Weighted clusters for a compass-type model on the J₁–J₂–J₃ triangular lattice, K = (1, 1, 0.5)

Spins 1/2 with Pauli matrices σ = (X, Y, Z) sit on the infinite J₁–J₂–J₃ triangular lattice. Its 2D cell has one site (A), and A(1,0) is A shifted by (1,0) cells. Each cell's nine bonds form three symmetry classes:
class 1, K₁ = 1: x-bonds A–A(1,0), A–A(0,1), A–A(1,−1) (first neighbours, making a connected net)
class 2, K₂ = 1: x-bonds A–A(1,1), A–A(2,−1), A–A(1,−2) (second neighbours, making separate nets)
class 3, K₃ = 0.5: y-bonds A–A(2,0), A–A(0,2), A–A(2,−2) (third neighbours, making separate nets)
H = Σ K σᵞᵢσᵞⱼ counts each bond once. Here γ is the bond's own axis. Bound the ground-state energy per site, e.

Bounds are rounded outwards (lower ones down, upper ones up). Gaps and percentages come from the printed numbers.

Let k₁, k₂, k₃ be the means of ⟨σᵞσᵞ⟩ over each class. Then e = 3k₁ + 3k₂ + 1.5 k₃. A site's half of its bonds splits by axis into anticommuting sums, with norms (6, 1.5) at A. Their squares add, so e ≥ −√(6² + 1.5²) ≥ −6.1847.

Any state bounds e from above. These repeat a unit along the given cell vectors, perhaps with commuting or disjoint gates on top, so that interval arithmetic can evaluate them on the infinite lattice.
optimized unit | repeated by | e ≤
two unentangled spins | (1,0) (1,−2) | −2 + 10⁻⁶
two spins with 18 commuting gates exp(−iθSᶻSᶻ), one a bond, in local axes | (1,0) (1,−2) | −2.0414
one 16-site cluster | (4,−4) (1,3) | −2.0182
one 14-site cluster joined by three 4-site and one 2-site gate | (5,−4) (1,2) | −2.0215

For Anderson's cluster bound, spread one cell's total couplings, 3 for k₁, 3 for k₂ and 1.5 for k₃, over the matching terms in a cluster, to make an operator W. Averaged over its symmetry copies, ⟨W⟩ = e in the ground state, so e ≥ λ for its lowest eigenvalue λ. The weights can be tuned, and other terms added with weights that cancel over equivalent places, since neither changes that average. These are six of 50 clusters tried with tuned weights, each the best trade-off of bound and simplicity in its size range, except III, picked as a weaker contrast:
I, a tetrahedron with one of its 30 neighbours: A, A(1,0), A(0,−1), A(−1,1), A(−2,0)
II, a 5-site simplex with two of its 30 neighbours: A, A(1,0), A(−1,0), A(0,−1), A(−1,1), A(1,−2), A(−1,2)
III, A with six of its 18 neighbours: A, A(1,0), A(−1,0), A(0,1), A(0,−1), A(1,−1), A(−1,1)
IV, a 5-site simplex with three of its 28 neighbours: A, A(1,0), A(−1,0), A(0,−1), A(1,−1), A(−1,2), A(0,−2), A(2,−2)
V, A with ten of its 18 neighbours: A, A(−1,0), A(0,−1), A(−1,1), A(1,0), A(0,1), A(1,−1), A(−1,−1), A(−2,1), A(1,−2), A(−1,2)
VI, a tetrahedron with ten of its 26 neighbours: A, A(1,0), A(0,1), A(1,1), A(2,−1), A(−1,2), A(2,0), A(1,−1), A(−1,1), A(0,2), A(−1,0), A(0,−1), A(2,1), A(1,2)

The table has certified lower bounds on e, with the number of free weights in brackets. The gap is from a row's best bound to the best trial state's energy, relative to that energy's magnitude, 2.0414.
cluster | sites | bonds by class | equal weights | tuned weights | added pair terms | added four-site terms | gap | seconds
I | 5 | 3+5+1 | −3.2628 | −2.6523 (3) | −2.6523 (9) | −2.6523 (18) | 30% | <0.1
II | 7 | 8+5+5 | −3.3835 | −2.2206 (8) | −2.1683 (24) | −2.1605 (111) | 5.8% | 0.6
III | 7 | 12+6+3 | −2.7366 | −2.6523 (1) | −2.6523 (3) | −2.6523 (6) | 30% | 0.2
IV | 8 | 9+7+6 | −2.5984 | −2.1949 (10) | −2.1921 (33) | not run | 7.4% | 0.5
V | 11 | 20+13+11 | −2.2471 | −2.1356 (22) | −2.1111 (75) | not run | 3.4% | 19
VI | 14 | 29+19+16 | −2.1650 | −2.1032 (17) | −2.0863 (66)* | not run | 2.2% | 59
A * marks a search that stopped early. On VI, tuned weights close 50% of the gap from −2.1650 and added pair terms 14%.

Number the sites of IV from 1 to 8. Each row's terms share its weight evenly.
for | terms | equal weight | mean in a ground state of that W | tuned weight
k₁ | 1–2, 1–3 | 2/3 | 0.165 | 0.336
k₁ | 1–4, 1–5 | 2/3 | −0.969 | 0.377
k₁ | 2–5, 3–4 | 2/3 | −0.191 | 0.927
k₁ | 4–5 | 1/3 | 1.000 | 0.65
k₁ | 4–7, 5–8 | 2/3 | −0.964 | 0.71
k₂ | 1–6 | 3/7 | −0.967 | 0
k₂ | 2–4, 3–5 | 6/7 | −0.191 | 1.077
k₂ | 2–8, 3–7 | 6/7 | 0.162 | 1.043
k₂ | 4–8, 5–7 | 6/7 | −0.964 | 0.88
k₃ | 1–7, 1–8 | 0.5 | −0.142 | 0.461
k₃ | 2–3 | 0.25 | −0.972 | 0.325
k₃ | 2–6, 3–6 | 0.5 | −0.008 | 0.429
k₃ | 7–8 | 0.25 | −0.171 | 0.285
Equal weights let k₁ be −0.969 on 1–4 but 1.000 on the equivalent 4–5. Tuning gives these two terms the weights 0.19 and 0.65, and both means become −0.308 in a mixture of the tuned W's lowest states. With these rounded weights, interval Cholesky factorization proves W ≥ −2.1949, so e ≥ −2.1949.

That optimum still tells apart operators that the lattice makes equivalent. Added terms equalize the set below, the best of up to four tried, using three of the 23 further free weights.
added terms | mean beforehand | weight
Z₁Z₈, Z₁Z₇ | 0.286 | 0.127
Z₂Z₃ | 0.277 | −0.2305
Z₃Z₆, Z₂Z₆ | 0.014 | 0
Z₇Z₈ | 0.280 | 0.1035
The 13 earlier weights are now 0.3401, 0.3966, 0.9548, 0.6503, 0.6582, 0, 1.1296, 1.0388, 0.8316, 0.7005, 0.0873, 0.2868, 0.4254. With this rounding, W ≥ −2.1941, so e ≥ −2.1941, a gain of 0.0008. The table's −2.1921 comes from a separate certificate, with all 33 free weights tuned to seven decimals.

The best lower bound is the table's entry for VI with added pair terms, whose certificate isn't printed. So −2.0863 ≤ e ≤ −2.0414, which is 0.0414 to 0.0863 below the unentangled state's −2.
uncertified mean | optimum of cluster VI | best trial state | difference × coefficient in e
k₁ | −0.3183 | −0.3272 | −0.0267
k₂ | −0.3219 | −0.3272 | −0.0159
k₃ | −0.1103 | −0.0521 | 0.0873
The last column adds up to 0.0447, which differs from cluster VI's gap of 0.0449 as its optimum's means are only approximate.

Retuning cluster V, without added terms, at other values of K₂ gives these bounds, beside its uncertified means:
K₂ | e ≥ | k₁ | k₂ | k₃
0.25 | −1.4430 | −0.30 | −0.29 | −0.22
0.5 | −1.6685 | −0.30 | −0.31 | −0.20
0.75 | −1.9001 | −0.31 | −0.31 | −0.18
1.25 | −2.3744 | −0.31 | −0.32 | −0.15
1.5 | −2.6156 | −0.32 | −0.32 | −0.14
2 | −3.1021 | −0.32 | −0.33 | −0.13
Used as a trial state at another K₂, the original ground state has energy e + (3k₂)(K₂ − 1), which can't be below that row's bound. Since e ≤ −2.0414, K₂ = 2 gives k₂ ≥ (−3.1021 + 2.0414)/3 ≥ −0.354 and K₂ = 0.25 gives k₂ ≤ (−1.4430 + 2.0414)/(−2.25) ≤ −0.265.